Free energy of a mixed-spin Heisenberg cluster of five sites

Quantum spins a, b, c, e of size 5/2 and d of size 1 have H = ΣJ S·S′ = 2 a·e + b·d + c·d + d·e. With ħ and Boltzmann's constant 1, bound F = −T ln Z at T = 8.

Bounds are rounded outwards (lower ones down, upper ones up), and the gaps between them come from the printed numbers.

There are 6⁴ × 3 = 3888 states. With X = S(S + 1) = 35/4 and 2, the means mₙ of Hⁿ over them are m₁ = 0, m₂ = ΣJ²XX′/3 = (4×(35/4)² + 3×2×(35/4))/3 = 1435/12 and, with no triangles, m₃ = −ΣJ³XX′/6 = −(8×(35/4)² + 3×2×(35/4))/6 = −665/6. Exact integer traces give the next ones as 4138295/144, −1328985/16, 1721657035/192, −14500904705/288.

Adding angular momenta, 2 a·e ≥ −35/2 and d·(b + c + e) ≥ −17/2, so H ≥ −26. Parallel spins give the ceiling 20.

Z/3888 is the mean over the spectrum of φ(x) = exp(−(1/8)x), whose derivatives alternate in sign. A Gauss, Radau or Lobatto rule replaces the spectrum by a few weighted nodes with the same first K moments. It fixes none, one or both of those two ends as nodes, and the others are the roots of an orthogonal polynomial. By Hermite's remainder it overestimates Z if it has a node at −26, and otherwise underestimates it.
K = 2: Radau gives 0.15031 φ(−26) + 0.8497 φ(1435/312) ≈ 3.877 + 0.478, so F ≥ −77.896.
   Radau gives (960/1247) φ(−287/48) + (287/1247) φ(20) ≈ 1.6255 + 0.0189, so F ≤ −70.104.
K = 3: Lobatto gives 0.07927 φ(−26) + 0.7601 φ(−1.515) + 0.1606 φ(20) ≈ 2.0444 + 0.9186 + 0.0132, so F ≥ −74.851.
   Gauss, from the roots of 492x² + 456x − 58835, gives 0.4788303 φ(−11.40865) + 0.52117 φ(10.482) ≈ 1.99306 + 0.14059, so F ≤ −72.187.
K = 4: Radau, from the roots of x² − 4.928x − 92.65, gives 0.03785 φ(−26) + 0.55086 φ(−7.4719) + 0.4113 φ(12.40) ≈ 0.9762 + 1.4017 + 0.0873, so F ≥ −73.344.
   Radau, from the roots of 353004x² + 3158184x − 25286317, gives 0.339921 φ(−14.0463) + 0.5656 φ(5.100) + 0.09452 φ(20) ≈ 1.9675 + 0.2990 + 0.0078, so F ≤ −72.698.
K = 5: Lobatto, from the roots of x² + 2.87189x − 80.8355, gives 0.02265 φ(−26) + 0.427733 φ(−10.5407) + 0.4780 φ(7.669) + 0.07158 φ(20) ≈ 0.5842 + 1.5973 + 0.1833 + 0.0059, so F ≥ −73.031.
   Gauss, from the roots of x³ + 3.0116x² − 237.53x − 249.31, gives 0.217921 φ(−16.4952) + 0.4988 φ(−1.041) + 0.28323 φ(14.52) ≈ 1.7131 + 0.5681 + 0.0461, so F ≤ −72.882.
K = 6: Radau, from the roots of x³ − 4.39804x² − 201.011x + 437.225, gives 0.013405 φ(−26) + 0.309279 φ(−13.2552) + 0.4528 φ(2.124) + 0.2245 φ(15.53) ≈ 0.3457 + 1.6216 + 0.3472 + 0.0322, so F ≥ −72.950.
   Radau, from the roots of x³ + 12.52594x² − 152.4071x − 930.8341, gives 0.148924 φ(−18.1043) + 0.43583 φ(−4.905) + 0.36473 φ(10.48) + 0.050516 φ(20) ≈ 1.4315 + 0.8046 + 0.0984 + 0.0041, so F ≤ −72.921.

Twenty traces took 8 s. Gaps are relative to −T ln 3888 − F, which is 6.81 at the last row's midpoint.
K | F ≥ | F ≤ | gap
6 | −72.950 | −72.921 | 0.43%
7 | −72.9360 | −72.9310 | 0.073%
8 | −72.93332 | −72.93257 | 0.011%
9 | −72.93296 | −72.93285 | 0.0016%
10 | −72.932904 | −72.932890 | 0.00021%
11 | −72.9328972 | −72.9328955 | 2.5×10⁻⁵%
For the lower bound at K = 6, the bond-by-bond floor −28 gives −72.955, and the floor −24.82 from a certified diagonalization gives −72.947.

Lieb's coherent-state bounds put Z/3888 between those of classical spins of lengths S and S + 1. On this tree they are products of sinh(u)/u over bonds, where u is |J|/T times the two lengths. The shorter spins have u = 25/16, 5/16 (×3) and the longer ones 49/16, 7/8 (×3), so −79.10 ≤ F ≤ −69.53.

The susceptibility has χT = tr M²e^(−H/T)/Z, with M = ΣSᶻ. The same rules bound that trace, on the spectrum weighted by M², and it is divided by the opposite bound on Z. The mean of M² over all states is ΣX/3 = 37/3, that of M²H is (2/9)ΣJXX′ = 1645/36, and higher powers of H give 83615/54, 4718875/432, 499055165/1296. With K = 12:
T | F ≥ | F ≤ | χT ≥ | χT ≤
32 | −266.370 | −266.369 | 10.961 | 10.962
16 | −135.921 | −135.920 | 9.768 | 9.769
8 | −72.933 | −72.932 | 8.073 | 8.074
4 | −44.186 | −44.185 | 6.583 | 6.585
2 | −32.19 | −32.14 | 5.86 | 6.15